The transverse-field Ising model on a 10-site fragment of the face-centred cubic lattice, at Γ = 0.5

With Pauli matrices on 10 sites, H = C − Γ Σ Xᵢ and C = Σ J ZᵢZⱼ over 19 bonds:
J = −1 on 1–3, 1–5, 2–3, 2–6, 2–7, 3–5, 3–6, 3–7, 3–8, 4–5, 4–8, 4–9, 5–8, 5–9, 6–7, 6–8, 6–10, 8–9, 8–10
Bound the lowest energy E₀.

Bounds are rounded outwards (lower ones down, upper ones up), and the values g(b) are rounded down before they are summed. Errors come from the printed bounds.

C is least, −19, in 2 configurations, such as all up. So −19 − 10×0.5 = −24 ≤ E₀ ≤ −19. Give each site half of its bonds' energy, of size at most ½Σ|J|. Xᵢ anticommutes with that, so E₀ ≥ −2×√(0.5² + 1²) − 4×√(0.5² + 1.5²) − 2×√(0.5² + 2.5²) − 2×√(0.5² + 3²) ≥ −19.743.

No off-diagonal element is positive, so E₀ ≥ min Hψ/ψ over configurations, for any ψ > 0 (Barta). Take ψ = r^(C/2) with r = 0.6. If flipping site i raises C by 2bᵢ, then Hψ/ψ = Σ g(bᵢ) with g(b) = −b/2 − 0.5×0.6ᵇ, which is at least −3.024 at b = 6, −2.539 at 5, −2.065 at 4, −1.608 at 3, −1.18 at 2, −0.8 at 1, −0.5 at 0, −0.334 at −1, −0.389 at −2, −0.815 at −3, −1.859 at −4, −3.931 at −5, −7.717 at −6. The worst configuration at each value of C:
C | configurations | down spins of the worst | Hψ/ψ
−19 | 2 | {} | 2g(6) + 2g(5) + 4g(3) + 2g(2) ≥ −19.918
−15 | 4 | {1} | g(6) + g(5) + g(4) + 5g(3) + g(2) + g(−2) ≥ −17.237
−13 | 8 | {2} | g(6) + g(5) + g(4) + 3g(3) + 2g(2) + g(1) + g(−3) ≥ −16.427
−11 | 6 | {2…9} | 2g(4) + 6g(3) + 2g(−2) ≥ −14.556
−9 | 40 | {5} | g(5) + 2g(4) + 2g(3) + g(2) + 2g(1) + g(0) + g(−5) ≥ −17.096
−7 | 48 | {3} | g(4) + 4g(3) + g(2) + 2g(1) + g(0) + g(−6) ≥ −19.494
−5 | 56 | {1,6} | g(4) + 3g(3) + g(2) + 2g(1) + g(0) + g(−2) + g(−5) ≥ −14.489
−3 | 134 | {1,8} | 3g(3) + g(2) + 3g(1) + g(0) + g(−2) + g(−6) ≥ −17.01
−1 | 152 | {3,4} | g(3) + 2g(2) + 4g(1) + g(0) + g(−3) + g(−6) ≥ −16.2
1 | 172 | {5,6} | 2g(2) + 4g(1) + 2g(0) + 2g(−5) ≥ −14.422
3 | 224 | {1,2,8} | 5g(1) + 2g(0) + g(−2) + g(−3) + g(−6) ≥ −13.921
5 | 146 | {1,2,7,8} | 3g(1) + g(0) + 3g(−1) + 2g(−2) + g(−6) ≥ −12.397
7 | 32 | {1,2,5,7,8} | 2g(0) + 6g(−1) + 2g(−4) ≥ −6.722
So Barta's bound is E₀ ≥ −19.918.

The eigenvector certifies −19.38209 ≤ E₀ ≤ −19.38208. It has mean X ≈ 0.15, and weight ≈ 0.94 on the 2 minima of C. Optimized Barta and Rayleigh bounds, with sizes counted after symmetry, and errors from that upper end relative to the 0.38208 that it gains below −19:
  log ψ ∝ C (1 parameter): −19.900 (136%) and −19.285 (25%)
  a weight per bond (8 parameters, 0.1 s): −19.436 (14%) and −19.339 (11%)
  + ZᵢZⱼ at distance 2 (15 parameters): −19.400 (4.7%) and −19.370 (3.2%)
  + all ZᵢZⱼ (17 parameters): −19.395 (3.4%) and −19.3729 (2.4%)
  + any function of each bᵢ (25 parameters, 0.2 s): −19.38264 (0.15%) and −19.38191 (0.044%)
Minimizing ⟨H⟩ subject only to ⟨O†O⟩ ≥ 0 needs no enumeration. It gives −19.432 (13%; 55 moments) with O spanned by 1 and single Paulis, −19.432 (13%; 136 moments) with bond ZZ too and −19.38233 (0.065%; 843 moments, 0.9 s) with all bond strings.

The two simple lower bounds at other fields, each retuned:
Γ | anticommutation ≥ | r | Barta ≥ | E₀ ≤
0.25 | −19.20 | 0.53 | −19.33 | −19.09
1 | −21.75 | 0.678 | −21.65 | −20.51
3 | −36.04 | 0.832 | −34.47 | −32.50
10 | −102.05 | 0.9485 | −101.05 | −100.52